Frustrating spins 1/2 on an 11-site fragment of the triangular lattice

All 11 sites have spin s = 1/2. H = Σ J Sᵢ·Sⱼ over 18 bonds:
J = 1 on 1–5, 2–3, 2–6, 3–7, 4–5, 5–6, 5–9, 6–7, 6–10, 7–8, 7–11, 10–11
J = x on 1–4, 2–7, 3–8, 4–9, 7–10, 8–11
As x rises from 0, bound the first point x* at which the ground state's total spin changes.

Bounds are rounded outwards (lower ones down, upper ones up), and the intercepts and slopes of the states' lines are rounded up. Percentages come from the printed bounds.

Write H = A + xB. For x ≤ 0, Lieb–Mattis applies to the sublattices {1,3,4,6,8,9,11} and {2,5,7,10}, of spins 7×1/2 = 7/2 and 4×1/2 = 2, so S = 3/2. Let E be the lowest energy with S = 3/2, and F that of the other 5 sectors. Certified diagonalization (<0.1 s) gives, at x = 0:
S | multiplets | energy ≥ | slope ⟨B⟩ ≤
1/2 | 132 | −4.547 | 1.253
3/2 | 165 | −4.686 | 1.303
5/2 | 110 | −3.775 | 1.283
7/2 | 44 | −2.294 | 1.151
9/2 | 10 | −0.050 | 1.395
The one sector left out has energy ≥ 2.999.

Split B into solvable pieces, with S(…) summing spins:
  S₄·S(1,9) ≥ −(1/2)×(1 + 1) = −1
  S₇·S(2,10) ≥ −(1/2)×(1 + 1) = −1
  S₈·S(3,11) ≥ −(1/2)×(1 + 1) = −1
So B ≥ −1 − 1 − 1 = −3. By Weyl, F ≥ −4.547 − 3x while E's state at x = 0 gives E ≤ −4.685 + 1.303x, so x* ≥ 0.138/4.303 ≥ 0.0320.

E and F are concave, so they lie above their chords and below their states' lines ⟨A⟩ + x⟨B⟩. The spin holds while one of E's lines is under F's chords, and has changed once one of F's lines is under E's chords. A coarse scan first finds the spin changed at x = 0.5, so start there.
x = 0.5: E ≥ −4.109 with line −4.558 + 0.9x, and F ≥ −4.354 (S = 1/2) with line −4.028 − 0.649x.
  −4.685 + 1.303x minus F's chord is −0.138 at 0 and 0.3205 at 0.5, so x* ≥ 0.5×0.138/0.4585 ≥ 0.15.
  −4.028 − 0.649x minus E's chord is 0.658 at 0 and −0.2435 at 0.5, so x* ≤ 0.5×0.658/0.9015 ≤ 0.37.
x = 0.3: E ≥ −4.316 with line −4.657 + 1.142x, and F ≥ −4.253 (S = 1/2) with line −4.137 − 0.384x.
  [0, 0.3] is safe: at worst, at 0.3, −4.314 < −4.253.
  −4.657 + 1.142x minus F's chord is −0.0614 at 0.3 and 0.268 at 0.5, so x* ≥ 0.3 + 0.2×0.0614/0.3294 ≥ 0.3372.
  −4.137 − 0.384x minus E's chord is 0.0638 at 0.3 and −0.22 at 0.5, so x* ≤ 0.3 + 0.2×0.0638/0.2838 ≤ 0.3450.
x = 0.35: E ≥ −4.2593 with line −4.6425 + 1.0952x, and F ≥ −4.273 (S = 1/2) with line −4.1203 − 0.4358x.
  −4.6425 + 1.0952x minus F's chord is −0.06094 at 0.3 and 0.01382 at 0.35, so x* ≥ 0.3 + 0.05×0.06094/0.07476 ≥ 0.3407.
  −4.1203 − 0.4358x minus E's chord is 0.06496 at 0.3 and −0.01353 at 0.35, so x* ≤ 0.3 + 0.05×0.06496/0.07849 ≤ 0.3414.

So 0.3407 ≤ x* ≤ 0.3414. The width is 0.21% of the lower end, and Weyl's bound reached 9.4% of that end. Classical spins start to cant near 0.333. Further diagonalization finds a ground state with S = 1/2 at x = 0.343, 0.5, 1, 1.5, 2, 3, 5 and 10.